A spin-3 Bose gas with collision energies 0, 2, 5, 1: bounds for all particle numbers

N bosons of spin f = 3 share one spatial mode, so each has 7 states. With n_F the number of pairs of total spin F = 0, 2, 4, 6,
H = 2 n₂ + 5 n₄ + n₆.
Bound the ground-state energy E_N for every N, and the energy per pair e = lim 2E_N/N².

After allowing for any numerical error, bounds are rounded outwards (lower ones down, upper ones up). Gaps and percentages come from the printed numbers.

The energy per pair is linear in the fractions x_F of pairs with each F, and any condensate bounds it from above. In one Zeeman state the x_F are squared Clebsch–Gordan coefficients, and the energies are about 1 for |3⟩, 2.818 for |2⟩, 2.325 for |1⟩ and 1.983 for |0⟩. The lowest has x = (0, 0, 0, 1). Among all superpositions of two Zeeman states, the following have the two lowest interior minima. The state √p |1⟩ + √(1 − p) |−1⟩ has (179/77) p² + (179/77) (1 − p)² + (151/77) p(1 − p), which is 509/308 ≤ 1.6526 at p = 1/2. The state √p |2⟩ + √(1 − p) |0⟩ has (31/11) p² + (458/231) (1 − p)² + (754/231) p(1 − p), which is 156029/82005 ≤ 1.9027 at p = 81/355. A search over all 7 amplitudes finds nothing below the best of these, so e ≤ 1.0000, with x ≈ (0, 0, 0, 1.000).

For k = 1, …, 6, the rank-k multipole's square, N + 2 Σ R_k(F) n_F with the 6j symbol R_k(F) = 7{3 3 F; 3 3 k}, isn't negative. So G_k = Σ R_k(F) x_F ≥ −1/(N − 1), which tends to 0. Minimizing over the x_F under such conditions bounds e from below. Start from e ≥ 0 at x₀ = 1, and each time impose the violated one that gains most.
1. G₅ = (−132 x₀ + 55 x₂ + 34 x₄ + x₆)/132 is −1 there. Imposing G₅ ≥ 0 gives e ≥ 0.9924, at x₀ = 1/133 and x₆ = 132/133. In its place, G₃ (which was −1.0) would give 0.8571 and G₁ (which was −1.0) would give 0.5714.
All 6 now hold. As Σ x_F = 1,
2 x₂ + 5 x₄ + x₆ = 132/133 + (132/133) G₅ + (79/133) x₂ + (499/133) x₄,
so for every N, (132/133) N(N − 1) − (132/133) N ≤ 2E_N ≤ N(N − 1).

Unrounded, the best condensate has G₁ ≈ 0.75, G₂ ≈ 0.42, G₃ ≈ 0.17, G₄ ≈ 0.045, G₅ ≈ 0.0076, G₆ ≈ 0.00058. Its excess of 0.0076 over 0.9924 comes from the certificate's terms (multiplier times value in the unrounded state), led by (132/133)·0.00758 for G₅ (99%). The other 1% is rounding.

Any q of the bosons have at least the q-particle ground energy, so that energy per pair also bounds e. It can be taken for the plain H, or after subtracting the best multiples of the G_k.
q | levels | e ≥, plain | e ≥, with G_k | gap | time
2 | 4 | 0.0000 | 0.9924 | 0.53% | <1 ms
3 | 8 | 0.9753 | 0.9992 | 0.056% | 50 ms
4 | 18 | 0.9753 | 0.9992 | 0.056% | 70 ms
6 | 58 | 0.9999 | 0.9999 | 0.0070% | 40 ms
8 | 151 | 0.9999 | 0.9999 | 0.0070% | 90 ms
12 | 676 | 0.9999 | 0.9999 | 0.0070% | 0.5 s
Gaps are shares of 17/7 − 1.0000, the gain over the mean pair energy. So 0.9999 ≤ e ≤ 1.0000, with the lower bound from the row q = 6, whose own certificate isn't printed.

At finite N, the bounds on E_N are:
N | ≥ (same certificate) | ≥ (linear program at this N) | ≤ (diagonalization) | ≤ (condensate)
8 | 23.8 | 23.8 | 28.0 | 28.0
9 | 31.2 | 31.2 | 36.0 | 36.0
12 | 59.5 | 59.5 | 66.0 | 66.0
16 | 111.1 | 111.1 | 120.0 | 120.0
24 | 262.0 | 262.0 | 276.0 | 276.0